Density-matrix bounds for SiO₂ as the Si–O1 bond stretches, (10e, 8o)

The model geometry is linear, with these bond lengths in Å: each Si–O 1.52. From there Si–O1 is set to r = 1.3, 1.52, 1.8, 2.2, 2.6, 3 and 3.8 Å, the pieces moving rigidly. At each point H is the Coulomb Hamiltonian of 10 electrons in the 8 natural orbitals of a ¹A₁ CASSCF/def2-SVP solution, with 10 inner orbitals (8 a₁, 1 b₁, 1 b₂) kept full. This finite model is defined by its integrals in double precision, and its lower bounds say nothing about the continuum.

Orbitals at 1.52 Å (C2v labels; main atomic weights):
1 (b₁), 2 (b₂): π(Si–O2); O2 2p 84%, Si 3p 14%
3 (a₁): σ(Si–O1); O1 2p 74%, Si 3s 13%
4 (b₁), 5 (b₂): π(Si–O1); O1 2p 84%, Si 3p 12%
6 (b₁), 7 (b₂): π*(Si–O); Si 3p 49%, O1 2p 13%, non-valence 33%
8 (a₁): σ*(Si–O1); Si 3s 42%, O1 2p 18%, non-valence 19%

E(r) is H's lowest singlet eigenvalue, in millihartree (mEh) from −438.410 hartree. The correlation energy will mean its depth below the restricted Hartree–Fock solution of H that is reached from Φ, the closed-shell determinant of these orbitals with most weight in that state. How do the lower bounds hold up along this path, and do MP2 or coupled cluster fall below them?

Energy bounds are rounded outwards (lower ones down, upper ones up), and MP2, CCSD and CCSD(T) energies towards E. The bounds' gaps, and the percentages that follow, come from the printed numbers.

⟨H⟩ is linear in the one- and two-electron density matrices (the moments), so its minimum under conditions that every state obeys is a lower bound, here certified in interval arithmetic. The minimizing moments are called the optimum. With annihilators a, occupations n = a†a and their total N, ⟨B†B⟩ ≥ 0 for any linear combination B of monomials aa (D), a†a† (Q) or a†a (G). For aaa (T1) or a†aa (T2), the three-electron terms cancel in ⟨B†B + BB†⟩ ≥ 0. The moments are spin-invariant, and obey the sum rules ⟨X(N − 10)⟩ = ⟨XS_z⟩ = 0 for X = 1 or a†a.

Full CI gives the trial state Ψ (¹A₁), which is numerically exact, so the gaps below are the lower bounds' own slack.
r | natural occupations | weight of Φ | correlation energy | E ≤
1.3 Å | 2.00 2.00 1.98 1.97 1.97 0.03 0.03 0.02 | 0.96 | 101 | −37.684
1.52 Å | 2.00 2.00 1.97 1.96 1.96 0.04 0.04 0.04 | 0.95 | 120 | −119.572
1.8 Å | 2.00 2.00 1.95 1.95 1.93 0.07 0.05 0.05 | 0.92 | 138 | −66.283
2.2 Å | 1.95 1.95 1.94 1.94 1.88 0.15 0.09 0.09 | 0.85 | 116 | 39.37
2.6 Å | 1.99 1.95 1.95 1.80 1.80 0.41 0.06 0.06 | 0.75 | 107 | 71.484
3 Å | 2.00 1.95 1.95 1.71 1.71 0.58 0.06 0.06 | 0.67 | 114 | 70.405
3.8 Å | 2.00 1.95 1.95 1.67 1.67 0.66 0.05 0.05 | 0.63 | 118 | 68.933

Lower bounds, with each gap as a share of the correlation energy:
r | DQ | DQG | DQG+T1 | DQG+T1+T2
1.3 Å | −537 (494%) | −40.28 (2.6%) | −39.651 (1.9%) | −38.000 (0.31%)
1.52 Å | −746 (522%) | −123.49 (3.3%) | −122.69 (2.6%) | −120.133 (0.47%)
1.8 Å | −839 (560%) | −73.65 (5.3%) | −71.97 (4.1%) | −67.319 (0.75%)
2.2 Å | −1280 (1137%) | 8.3 (27%) | 18.2 (18%) | 36.06 (2.9%)
2.6 Å | −1531 (1498%) | 55.92 (15%) | 64.89 (6.2%) | 69.949 (1.4%)
3 Å | −1629 (1491%) | 61.53 (7.8%) | 67.55 (2.5%) | 69.046 (1.2%)
3.8 Å | −1749 (1541%) | 60.93 (6.8%) | 66.43 (2.1%) | 67.575 (1.2%)
mean seconds | 0.07 | 0.1 | 0.3 | 1.5

Next is the DQG optimum, uncertified. An eigenvalue is the least value of a condition's mean square over B with coefficients of norm 1 (– if above −10⁻⁵). At 2.6 Å, 3 Å and 3.8 Å another singlet is so close that the optimum may resemble a mixture of states.
r | DQG gap | largest difference from Ψ's occupations | T1 eigenvalue | T2 eigenvalue | gap closed by T1
1.3 Å | 2.596 | 0.0017 | −0.0014 | −0.0021 | 24%
1.52 Å | 3.918 | 0.0030 | −0.0028 | −0.0040 | 20%
1.8 Å | 7.367 | 0.012 | −0.0085 | −0.012 | 23%
2.2 Å | 31.07 | 0.14 | −0.023 | −0.045 | 32%
2.6 Å | 15.564 | 0.075 | −0.018 | −0.022 | 58%
3 Å | 8.875 | 0.057 | −0.015 | −0.017 | 68%
3.8 Å | 8.003 | 0.052 | −0.014 | −0.018 | 69%

At 1.52 Å, Ψ has the leading weights |22222000⟩ 0.946, |22211110⟩ 0.010, |22112101⟩ 0.0098 (digits are occupations of that point's natural orbitals, in order). The DQG optimum violates T1, for example on orbitals 3 [σ(Si–O1)], 4 [π(Si–O1)] and 8 [σ*(Si–O1)]. Take B₁ = a₈↑a₄↓a₄↑ and B₂ = a₈↑a₃↓a₃↑ (braces are anticommutators).
rounded mean of | Ψ | DQG
{B₁†, B₁} = n₄↑n₄↓n₈↑ + (1−n₄↑)(1−n₄↓)(1−n₈↑) = 1 − n₄↑ − n₄↓ − n₈↑ + n₄↑n₄↓ + n₄↑n₈↑ + n₄↓n₈↑ | 0.0189 | 0.0185
{B₂†, B₂} = n₃↑n₃↓n₈↑ + (1−n₃↑)(1−n₃↓)(1−n₈↑) | 0.0012 | −0.0003
{B₁†, B₂} = [n₈↑ + (1−n₈↑)]a†₄↑a†₄↓a₃↓a₃↑ = a†₄↑a†₄↓a₃↓a₃↑ | 0.0029 | 0.0045
The last column's −0.0003 for B₂ is already impossible, and the cross term makes it worse. For B = B₁ − 3B₂, ⟨B†B + BB†⟩ = 0.0185 − 9×0.0003 − 6×0.0045 = −0.0112, against 0.0123 in Ψ. Alone, this 2×2 block gives E ≥ −123.40, closing 2.3% of the gap.

That optimum also violates T2, for example on orbitals 3 [σ(Si–O1)], 4 [π(Si–O1)] and 6 [π*(Si–O)]. Take B₁ = a†₄↓a₆↑a₃↑ and B₂ = a†₃↓a₆↑a₄↑.
rounded mean of | Ψ | DQG
{B₁†, B₁} = n₃↑(1−n₄↓)n₆↑ + (1−n₃↑)n₄↓(1−n₆↑) = n₄↓ − n₃↑n₄↓ + n₃↑n₆↑ − n₄↓n₆↑ | 0.0189 | 0.0188
{B₂†, B₂} = (1−n₃↓)n₄↑n₆↑ + n₃↓(1−n₄↑)(1−n₆↑) | 0.0010 | 0.0004
{B₁†, B₂} = −[n₆↑ + (1−n₆↑)]a†₃↑a†₃↓a₄↓a₄↑ = −a†₃↑a†₃↓a₄↓a₄↑ | −0.0029 | −0.0045
In the last column the cross term's size exceeds the Cauchy–Schwarz limit √(0.0188×0.0004) = 0.0027. For B = B₁ + 3B₂, ⟨B†B + BB†⟩ = 0.0188 + 9×0.0004 − 6×0.0045 = −0.0046, against 0.0105 in Ψ. Alone, this 2×2 block gives E ≥ −123.46, closing 0.8% of the gap.

At 2.2 Å, where the DQG gap is largest in mEh, Ψ has the leading weights |22222000⟩ 0.846, |22220200⟩ 0.024, |22211101⟩ 0.019. The DQG optimum violates T2, for example on orbitals 1, 2 [π(Si–O2)], 4 [π on O1] and 7, 8 [π*(Si–O)]. Take B₁ = a†₁↑a₄↑a₂↑ and B₂ = a†₇↑a₈↑a₄↑.
rounded mean of | Ψ | DQG
{B₁†, B₁} = (1−n₁↑)n₂↑n₄↑ + n₁↑(1−n₂↑)(1−n₄↑) = n₁↑ − n₁↑n₂↑ − n₁↑n₄↑ + n₂↑n₄↑ | 0.018 | 0.042
{B₂†, B₂} = n₄↑(1−n₇↑)n₈↑ + (1−n₄↑)n₇↑(1−n₈↑) | 0.019 | 0.002
{B₁†, B₂} = −[n₄↑ + (1−n₄↑)]a†₂↑a†₇↑a₈↑a₁↑ = −a†₂↑a†₇↑a₈↑a₁↑ | 0.015 | 0.024
In the last column the cross term's size exceeds the Cauchy–Schwarz limit √(0.042×0.002) = 0.009. For B = B₁ − 2B₂, ⟨B†B + BB†⟩ = 0.042 + 4×0.002 − 4×0.024 = −0.046, against 0.034 in Ψ. Alone, this 2×2 block gives E ≥ 8.5, closing 0.6% of the gap.

That optimum also violates T1, for example on orbitals 1 [π(Si–O2)], 3 [π on O1], 5 [σ(Si–O1)] and 7 [π*(Si–O)]. Take B₁ = a₇↑a₅↑a₁↓ and B₂ = a₇↑a₅↓a₃↑.
rounded mean of | Ψ | DQG
{B₁†, B₁} = n₁↓n₅↑n₇↑ + (1−n₁↓)(1−n₅↑)(1−n₇↑) = 1 − n₁↓ − n₅↑ − n₇↑ + n₁↓n₅↑ + n₁↓n₇↑ + n₅↑n₇↑ | 0.027 | 0.018
{B₂†, B₂} = n₃↑n₅↓n₇↑ + (1−n₃↑)(1−n₅↓)(1−n₇↑) | 0.020 | 0.002
{B₁†, B₂} = [n₇↑ + (1−n₇↑)]a†₁↓a†₅↑a₅↓a₃↑ = a†₁↓a†₅↑a₅↓a₃↑ | 0.003 | 0.012
In the last column the cross term's size exceeds the Cauchy–Schwarz limit √(0.018×0.002) = 0.006. For B = B₁ − 2B₂, ⟨B†B + BB†⟩ = 0.018 + 4×0.002 − 4×0.012 = −0.022, against 0.095 in Ψ. Alone, this 2×2 block gains next to nothing.

At 3.8 Å, Ψ has the leading weights |22222000⟩ 0.634, |22220200⟩ 0.156, |22202200⟩ 0.156. The DQG optimum violates T2, for example on orbitals 3 [π(Si–O2)] and 7, 8 [π*(Si–O2)]. For B = a†₇↑a₈↑a₃↑, {B†, B} = n₃↑(1−n₇↑)n₈↑ + (1−n₃↑)n₇↑(1−n₈↑) = n₇↑ − n₃↑n₇↑ + n₃↑n₈↑ − n₇↑n₈↑ has the mean 0.002 in Ψ, but −0.007 in that optimum. Alone, this inequality, the better of two tried, gives E ≥ 61.88, closing 12% of the gap.

MP2, CCSD (iterated from the CISD amplitudes) and CCSD(T) are floating-point values for the same H, on the restricted Hartree–Fock solution that Φ relaxes to. A value below a lower bound is marked with the first rung that shows it. Unmarked values lie above E.
r | HOMO–LUMO gap (hartree) | MP2 | CCSD | CCSD(T)
1.3 Å | 1.16 | −35.4 | −36.88 | −37.14
1.52 Å | 1.02 | −122.1 < DQG+T1+T2 | −117.90 | −118.58
1.8 Å | 0.76 | −70.0 < DQG+T1+T2 | −62.5 | −64.92
2.2 Å | 0.56 | 82.0 | 47.9 | 41.8
2.6 Å | 0.52 | 105.3 | 73.7 | 72.05
3 Å | 0.50 | 112.6 | 72.06 | 70.91
3.8 Å | 0.49 | 114.9 | 70.52 | 69.43
MP2 is below this H's exact energy at 1.52 Å and 1.8 Å, at 1.8 Å by at least −67.319 − (−70.0) = 2.681 mEh (1.9% of the correlation energy).

One point's lower bound and another's upper bound enclose E(3.8 Å) − E(1.52 Å), which the trial energies put at 188.505.
conditions | at least | at most | width over that
DQG | 60.93 − (−119.572) = 180.502 | 68.933 − (−123.49) = 192.423 | 6.3%
DQG+T1 | 66.43 − (−119.572) = 186.002 | 68.933 − (−122.69) = 191.623 | 3.0%
DQG+T1+T2 | 67.575 − (−119.572) = 187.147 | 68.933 − (−120.133) = 189.066 | 1.0%
DQG proves that 1.52 Å is the lowest of these points in this orbital space, whereas DQ cannot rule out 1.3 Å, 1.8 Å, 2.2 Å, 2.6 Å, 3 Å or 3.8 Å.